Pairing of 7 active electrons in shells of a cubic grain: quasi-spin bounds

The model keeps three levels at ε = 0, 3, 6 (in model units), with room for 1, 3, 3 time-reversed pairs. Of the 7 electrons, one in level 3 stays unpaired (seniority 1), and its fixed energy 6 is left out. With p_j pairs in level j, and S₊ = Σ S_j₊ creating a pair in any state,
H = 6 p₂ + 12 p₃ − G S₊S₋, G = 5.
Bound the lowest energy E in this sector.

Bounds are rounded outwards (lower ones down, upper ones up), and the terms that go into them to the safe side. Gaps come from the printed numbers, unless stated otherwise.

Blocking leaves Ω = 1, 3, 2 places for 3 pairs. The levels are quasi-spins 1/2, 3/2, 1, with S_j₊S_j₋ = p_j(Ω_j − p_j + 1). The Fermi sea p = (1, 2, 0) gives E ≤ 12 − 5·(1·1 + 2·2) = −13. The total quasi-spin is ≤ 3, so its Casimir gives S₊S₋ ≤ 3·4 = 12 and E ≥ 12 − 5·12 = −48. The state φ that attains 12 fills each level to 1/2, and has energy (1/2)·42 − 60 ≤ −39.00.

Cauchy–Schwarz. Here the hole ordering S₊S₋ = S₋S₊ does better. With weights w = 0.24, 0.42, 0.34 of sum 1, S₋S₊ ≤ Σ S_j₋S_j₊/w_j, so H ≥ Σ f_j(p_j) with convex f_j:
f₁ = −(5/0.24)(p + 1)(1 − p), increments 20.83
f₂ = 6 p − (5/0.42)(p + 1)(3 − p), increments −5.90, 17.90, 41.71
f₃ = 12 p − (5/0.34)(p + 1)(2 − p), increments 12.00, 41.41
The 3 smallest increments end at 17.90 (next: 20.83) and give p = (0, 2, 1), so E ≥ −20.834 − 23.715 − 17.412 ≥ −61.97.

Two-level pieces. Write H as a sum of two pieces, each with one step of the spectrum and a share of G, so that E is at least the sum of their minima. With q pairs above level k, a piece is tridiagonal in q, for two quasi-spins that Perron–Frobenius makes maximal.
k | piece | quasi-spins | q | lowest ≥
1 | 6 q − 2.15 S₊S₋ | 1/2, 5/2 | 2 to 3 | −11.464
2 | 6 q − 2.85 S₊S₋ | 2, 1 | 0 to 2 | −29.038
Piece 1 has diagonal (−7.35, −1.35) and off-diagonal −2.15·(3). Shifted by 11.464, its pivots are 4.11, 0.0016 > 0.
Piece 2 has diagonal (−17.1, −16.8, −5.1) and off-diagonal −2.85·(√12, √12). Shifted by 29.038, its pivots are 11.9, 4.07, 0.0091 > 0.
Summing both, E ≥ −40.502.

Schur complement. The state φ draws 3 of 6 places without replacement, so its energy variance is (3·3/5)·[396/6 − (42/6)²] ≤ 30.6. Orthogonal to φ the quasi-spin is ≤ 2, so S₊S₋ ≤ 2·3 and H ≥ 12 − 5·6 = −18. The lower root of (−39 − E)(−18 − E) = 30.6 gives E ≥ −40.369.

Barta. No off-diagonal element of H is positive, so E is at least the least local energy Hψ/ψ of any ψ > 0. With the amplitude Π x_j^p_j on each placement of the 3 pairs, Hψ/ψ = Σ 2ε_j p_j − G[3 + (Σ p_j/x_j)(Σ (Ω_j − p_j) x_j)]. For x = 1, 0.832, 0.679, the five lowest of the 6 fillings p and the highest are
(1, 2, 0): 12 − 5·(3 + 3.40385·2.19) ≥ −40.273
(0, 1, 2): 30 − 5·(3 + 4.14744·2.664) ≥ −40.244
(1, 0, 2): 24 − 5·(3 + 3.94551·2.496) ≥ −40.240
(1, 1, 1): 18 − 5·(3 + 3.67468·2.343) ≥ −40.049
(0, 2, 1): 24 − 5·(3 + 3.87661·2.511) ≥ −39.671
(0, 3, 0): 18 − 5·(3 + 3.60577·2.358) ≥ −39.513
So E ≥ −40.273.

The projected BCS state (S₁₊ + 0.82 S₂₊ + 0.67 S₃₊)³|blocked⟩/3! has a squared norm of about 5.30, the t³ coefficient of (1 + t) (1 + 0.6724 t)³ (1 + 0.4489 t)². It has ⟨p⟩ ≈ 0.636, 1.56, 0.801 and, from unrounded values, Σ 2ε_j⟨p_j⟩ ≤ 18.99209 and ⟨S₊S₋⟩ ≥ 11.80023, so E ≤ 18.99209 − 5·11.80023 ≤ −40.0090. Barta's least and greatest local energies Hψ/ψ for a converged ψ > 0 (6 components, 8 ms) give −40.0098 ≤ E ≤ −40.0097, with ⟨p⟩ ≈ 0.635, 1.56, 0.802. That upper bound is a gain of 27.0097 on the sea, of which this projected state misses 0.0026%.

The column G = 5 gives the gap from each lower bound above to −40.0097, as a share of that gain. The other two use their own gains, and retuned, unrounded bounds.
method | G = 1.25 | G = 5 | G = 20 | time
Casimir | 165% | 30% | 6.7% | <1 ms
Cauchy–Schwarz | 129% | 81% | 77% | 20 ms
two-level pieces | 30% | 1.8% | 0.099% | 6 ms
Schur | 84% | 1.3% | 0.015% | <1 ms
Barta | 14% | 0.97% | 0.052% | 10 ms